The zero-point energy of springs on an infinite decorated chain of three sites per cell

Each site has a position x and a momentum p = −i∂/∂x. H is the sum of h over all shifts of the site numbers by multiples of 3. Enclose the ground-state energy per cell, e₀, for
  (a) 2h = p₁² + p₂² + p₃² + 4x₁² + 4x₂² + 4x₃² + (x₁ − x₂)² + 4(x₁ − x₃)² + (x₂ − x₅)²
  (b) 2h = p₁² + p₂² + p₃² + x₁² + x₂² + x₃² + (x₁ − x₂)² + (x₁ − x₃)² + (x₂ − x₅)²
  (c) 2h = p₁² + p₂² + p₃² + 3x₁² + x₂² + 3x₃² + (x₁ − x₂)² + (x₁ − x₃)² + 3(x₂ − x₅)²

Bounds are rounded outwards (lower ones down, upper ones up), and the rounded matrix W has its diagonal lowered where the proof needs it. Percentages come from the rounded numbers as printed.

(a) The potential is xᵀKx/2, with K = {K₁₁ = 9, K₁₂ = −1, K₁₃ = −4, K₂₂ = 7, K₂₅ = −1, K₃₃ = 8}, symmetric and periodic, with traces taken per cell. Dropping the springs gives e₀ ≥ 3, and a product of Gaussians gives e₀ ≤ ½Σ√Kᵢᵢ = 3/2 + √2 + √7/2 ≤ 4.2371. The exact answer is ½ tr √K, so let W be a rounded, symmetric √K. With A = ∇ + Wx and R = K − W², 2H = A†·A + ΣWᵢᵢ + xᵀRx. If R is diagonally dominant then R ⪰ 0, and ½ tr W is a lower bound. The energy of the state exp(−xᵀWx/2) exceeds that by ¼ tr(RW⁻¹), which is at most (tr R)/(4w) if W ⪰ w > 0.

Take W = {W₁₁ = 2.8, W₁₂ = −0.2, W₁₃ = −0.7, W₂₂ = 2.5, W₂₅ = −0.2, W₃₃ = 2.6}.
Then R = {R₁₁ = 0.63, R₁₂ = 0.06, R₁₃ = −0.22, R₁₅ = −0.04, R₂₂ = 0.63, R₂₃ = −0.14, R₂₄ = −0.04, R₂₈ = −0.04, R₃₃ = 0.75}, whose diagonal dominates by 0.27, 0.27, 0.39. So e₀ ≥ 3.95. Gershgorin's discs give w = 1.9, and e₀ ≤ 3.95 + 2.01/(4·1.9) = 3203/760 ≤ 4.2145.

Take W = {W₁₁ = 2.85, W₁₂ = −0.2, W₁₃ = −0.7, W₂₂ = 2.5, W₂₅ = −0.2, W₃₃ = 2.65}.
Then R = {R₁₁ = 0.3475, R₁₂ = 0.07, R₁₃ = −0.15, R₁₅ = −0.04, R₂₂ = 0.63, R₂₃ = −0.14, R₂₄ = −0.04, R₂₈ = −0.04, R₃₃ = 0.4875}, whose diagonal dominates by 0.0475, 0.26, 0.1975. So e₀ ≥ 4. Gershgorin's discs give w = 1.9, and e₀ ≤ 4 + 1.465/(4·1.9) = 6373/1520 ≤ 4.1928.

Hence 4 ≤ e₀ ≤ 4.1928, a gap of 16% of the upper bound on what the springs add (4.1928 − 3 = 1.1928). Numerically (uncertified) e₀ ≈ 4.1362, so the lower bound has 71% of the slack.

(b) Now K = {K₁₁ = 3, K₁₂ = −1, K₁₃ = −1, K₂₂ = 4, K₂₅ = −1, K₃₃ = 2}. Without springs, e₀ ≥ 3/2 = 1.5, and a product of Gaussians gives e₀ ≤ ½Σ√Kᵢᵢ = 1 + √2/2 + √3/2 ≤ 2.5732.

Take W = {W₁₁ = 1.5, W₁₂ = −0.3, W₁₃ = −0.3, W₂₂ = 1.7, W₂₅ = −0.3, W₃₃ = 1.2}.
Then R = {R₁₁ = 0.57, R₁₂ = −0.04, R₁₃ = −0.19, R₁₅ = −0.09, R₂₂ = 0.84, R₂₃ = −0.09, R₂₄ = −0.09, R₂₅ = 0.02, R₂₈ = −0.09, R₃₃ = 0.47}, whose diagonal dominates by 0.16, 0.31, 0.19. So e₀ ≥ 2.2. Gershgorin's discs give w = 0.8, and e₀ ≤ 2.2 + 1.88/(4·0.8) = 2.7875, which does not improve on the earlier upper bound.

Take W = {W₁₁ = 1.64, W₁₂ = −0.28, W₁₃ = −0.34, W₁₅ = −0.02, W₂₂ = 1.88, W₂₃ = −0.02, W₂₄ = −0.02, W₂₅ = −0.26, W₂₈ = −0.02, W₃₃ = 1.34}.
Then R = {R₁₁ = 0.1156, R₁₂ = −0.0316, R₁₃ = 0.0076, R₁₄ = −0.0112, R₁₅ = −0.0028, R₁₆ = −0.0004, R₁₇ = −0.0004, R₁₈ = −0.0108, R₁,₁₁ = −0.0004, R₂₂ = 0.25, R₂₃ = −0.0308, R₂₄ = −0.0028, R₂₅ = −0.044, R₂₆ = −0.012, R₂₇ = −0.0108, R₂₈ = 0.0072, R₂₉ = −0.0004, R₂,₁₀ = −0.0004, R₂,₁₁ = −0.0104, R₂,₁₄ = −0.0004, R₃₃ = 0.0884, R₃₄ = −0.0004, R₃₅ = −0.012, R₃₈ = −0.0004}, whose diagonal dominates by 0.0244, 0.0108, 0.0244. So e₀ ≥ 2.43. Gershgorin's discs give w = 0.98, and e₀ ≤ 2.43 + 0.454/(4·0.98) ≤ 2.5459.

Hence 2.43 ≤ e₀ ≤ 2.5459, a gap of 11% of the upper bound on what the springs add (2.5459 − 1.5 = 1.0459). Numerically e₀ ≈ 2.4976, so the lower bound has 58% of the slack.

(c) Now K = {K₁₁ = 5, K₁₂ = −1, K₁₃ = −1, K₂₂ = 8, K₂₅ = −3, K₃₃ = 4}. Without springs, e₀ ≥ 1/2 + √3 ≥ 2.2320, and a product of Gaussians gives e₀ ≤ ½Σ√Kᵢᵢ = 1 + √2 + √5/2 ≤ 3.5323.

Keeping only the diagonal and the bonds, take W = {W₁₁ = 2, W₁₂ = −0.2, W₁₃ = −0.2, W₂₂ = 2.4, W₂₅ = −0.6, W₃₃ = 1.9}.
Then R = {R₁₁ = 0.92, R₁₂ = −0.12, R₁₃ = −0.22, R₁₅ = −0.12, R₂₂ = 1.48, R₂₃ = −0.04, R₂₄ = −0.12, R₂₅ = −0.12, R₂₈ = −0.36, R₃₃ = 0.35}, whose diagonal dominates by 0.34, 0.12, 0.09. So e₀ ≥ 3.15. Gershgorin's discs give w = 1, and e₀ ≤ 3.15 + 2.75/(4·1) = 3.8375, which does not improve on the earlier upper bound.

Keeping only the entries with |i − j| ≤ 6, take W = {W₁₁ = 2.16, W₁₂ = −0.22, W₁₃ = −0.24, W₁₅ = −0.02, W₂₂ = 2.58, W₂₃ = −0.02, W₂₄ = −0.02, W₂₅ = −0.58, W₂₈ = −0.06, W₃₃ = 1.96}.
Then R = {R₁₁ = 0.2276, R₁₂ = 0.0148, R₁₃ = −0.0156, R₁₄ = −0.0088, R₁₅ = −0.034, R₁₆ = −0.0004, R₁₇ = −0.0004, R₁₈ = −0.0248, R₁,₁₁ = −0.0012, R₂₂ = 0.614, R₂₃ = 0.038, R₂₄ = −0.034, R₂₅ = −0.0856, R₂₆ = −0.0164, R₂₇ = −0.0248, R₂₈ = −0.0272, R₂₉ = −0.0012, R₂,₁₀ = −0.0012, R₂,₁₁ = −0.0696, R₂,₁₄ = −0.0036, R₃₃ = 0.1004, R₃₄ = −0.0004, R₃₅ = −0.0164, R₃₈ = −0.0012}, whose diagonal dominates by 0.058, 0.034, 0.0108. So e₀ ≥ 3.35. Gershgorin's discs give w = 1.02, and e₀ ≤ 3.35 + 0.942/(4·1.02) = 487/136 ≤ 3.5809, which does not improve on the earlier upper bound.

Hence 3.35 ≤ e₀ ≤ 3.5323, a gap of 14% of the upper bound on what the springs add (3.5323 − 2.232 = 1.3003). Numerically e₀ ≈ 3.4495, so the lower bound has 55% of the slack.